Closed-walk bounds for the Γ-matrix Kitaev model on the stacked kagome lattice, K = (3, 2)

Eight-level systems, each with seven anticommuting Hermitian matrices Γ that square to 1, sit on the infinite stacked kagome lattice (identical layers directly above each other). Its 3D cell has three sites (A1 to A3), and A2(0,1,0) is A2 shifted by (0,1,0) cells. Each cell's nine bonds form two symmetry classes:
class 1, K₁ = 3: A1–A2, A1–A2(0,1,0), A1–A3, A1–A3(−1,1,0), A2–A3, A2–A3(−1,0,0) (in a layer, making sheets)
class 2, K₂ = 2: A1–A1(0,0,1), A2–A2(0,0,1), A3–A3(0,0,1) (between layers, making chains)
A site uses a different Γ for each of its bonds in H = Σ K ΓᵢΓⱼ. Bound the ground-state energy per site, e, without assuming a flux sector.

Bounds are rounded outwards (lower ones down, upper ones up). Gaps come from the printed bounds.

Kitaev's mapping turns H into free Majorana fermions with conserved bond signs uᵢⱼ = −uⱼᵢ = ±1. For the best signs, e = −⟨|ε|⟩/2, averaged over the eigenvalues ε of Mᵢⱼ = iKuᵢⱼ. Row sums show |ε| ≤ 16. The moments μₙ = ⟨εⁿ⟩ count closed walks, and odd loops cancel against their reverses. Let w₁, w₂, w₃, w₄, w₅, w₆ be the mean product of iu around these loops, from −1 (π flux) to 1:
w₁: A1–A2–A2(0,0,1)–A1(0,0,1), six squares a cell
w₂: A1–A2–A2(0,0,1)–A1(0,0,1)–A2(0,1,1)–A2(0,1,0), six hexagons a cell
w₃: A1–A3–A3(0,0,1)–A1(0,0,1)–A2(0,1,1)–A2(0,1,0), six hexagons a cell
w₄: A1–A2–A2(0,0,1)–A1(0,0,1)–A3(0,0,1)–A3, six hexagons a cell
w₅: A1–A2–A2(0,0,1)–A2(0,0,2)–A1(0,0,2)–A1(0,0,1), six hexagons a cell
w₆: A1–A3–A2(1,0,0)–A1(1,0,0)–A3(0,1,0)–A2(0,1,0), one hexagon a cell
With ΣK² = 44 at A1,
  μ₂ = 44
  μ₄ = 3516 + 576w₁
  μ₆ = 335108 + 129600w₁ + 7776w₂ + 7776w₃ + 7776w₄ + 3456w₅ + 2916w₆
  μ₈ = 34895692 + 22214016w₁ + 2322432w₂ + 2322432w₃ + 2135808w₄ + 1101312w₅ + 816480w₆ + 3622608v
where −1 ≤ v ≤ 1 averages the 273 further loops a cell that 8 steps can trace.

Cauchy–Schwarz gives e ≥ −√μ₂/2 ≥ −3.3167. An even polynomial that touches t = |ε| from above at 5 and 9 uses more:
  488025 + 35671t² − 257t⁴ + t⁶ − 246960t = (t − 5)²(t − 9)²(241 + 28t + t²) ≥ 0.
Averaging gives 246960⟨|ε|⟩ ≤ 1489045 − 18432w₁ + 7776w₂ + 7776w₃ + 7776w₄ + 3456w₅ + 2916w₆, which is at most 1537177, at w₁ = −1, w₂ = 1, w₃ = 1, w₄ = 1, w₅ = 1 and w₆ = 1. So e ≥ −1537177/493920 > −3.1122.

For a trial sector, take u = 1 along each bond as listed, but −1 on A1–A3, A1–A3(−1,1,0), A2–A3(−1,0,0), A2–A2(0,0,1), A2(0,0,1)–A3(−1,0,1), A2(0,0,1)–A2(0,0,2), A1(0,1,0)–A3(0,1,0), A2(0,1,0)–A2(0,1,1), A1(0,1,1)–A3(−1,2,1) and A2(0,1,1)–A2(0,1,2), repeated by (1,0,0), (1,−2,0) and (0,0,2). Then w₁ = −1, w₂ = 1, w₃ = 1, w₄ = 1, w₅ = 1 and w₆ = 1, and this sector has μ₄ = 2940 and μ₆ = 235208. Hölder's inequality gives e ≤ −√(μ₂³/μ₄)/2 ≤ −2.6913, and polynomials under |ε| of degree 8 and 32 give −3.0285 and −3.0914. An uncertified band sum is −3.0916.

Any even polynomial above |ε| on [0, 16] bounds e from below once every loop is given its worst flux. A linear program picks one of each degree, and Sturm's theorem checks it. The last two columns describe the uncertified optimum, and like the gap they use the loop relations.
degree | loop types | e ≥ | with loop relations | relative gap to −3.0914 | touches at t | w₁, w₂, w₃, w₄
2 | 0 | −3.3167 | −3.3167 | 7.3% | 6.6 | –
4 | 1 | −3.2395 | −3.2395 | 4.8% | 6.3, 16.0 | −1
6 | 6 | −3.1087 | −3.1087 | 0.56% | 4.5, 9.3 | −1, 1, 1, 1
8 | 31 | −3.1087 | −3.1061 | 0.48% | 4.4, 9.2, 16.0 | −1, 1, 1, 1
10 | 232 | −3.1087 | −3.0971 | 0.18% | 4.1, 7.7, 9.7 | −0.99, 1, 1, 1
The 4957 loop relations at degree 10 are among the linear inequalities that follow when two loops' signs fix that of a third.

The best lower bound is the table's entry for degree 10 with loop relations, from a separate polynomial that isn't printed. So −3.0971 ≤ e ≤ −3.0914. At degree 10 with the loop relations, w₁ ≥ −0.9 would force e ≥ −3.0908, so over 95% of those squares have π flux; and w₂ ≤ 0.86 would force e ≥ −3.0910, so over 93% of those hexagons have zero flux; and w₃ ≤ 0.86 would force e ≥ −3.0909, so over 93% of those hexagons have zero flux. Only w₁, w₂ and w₃ were tested in this way.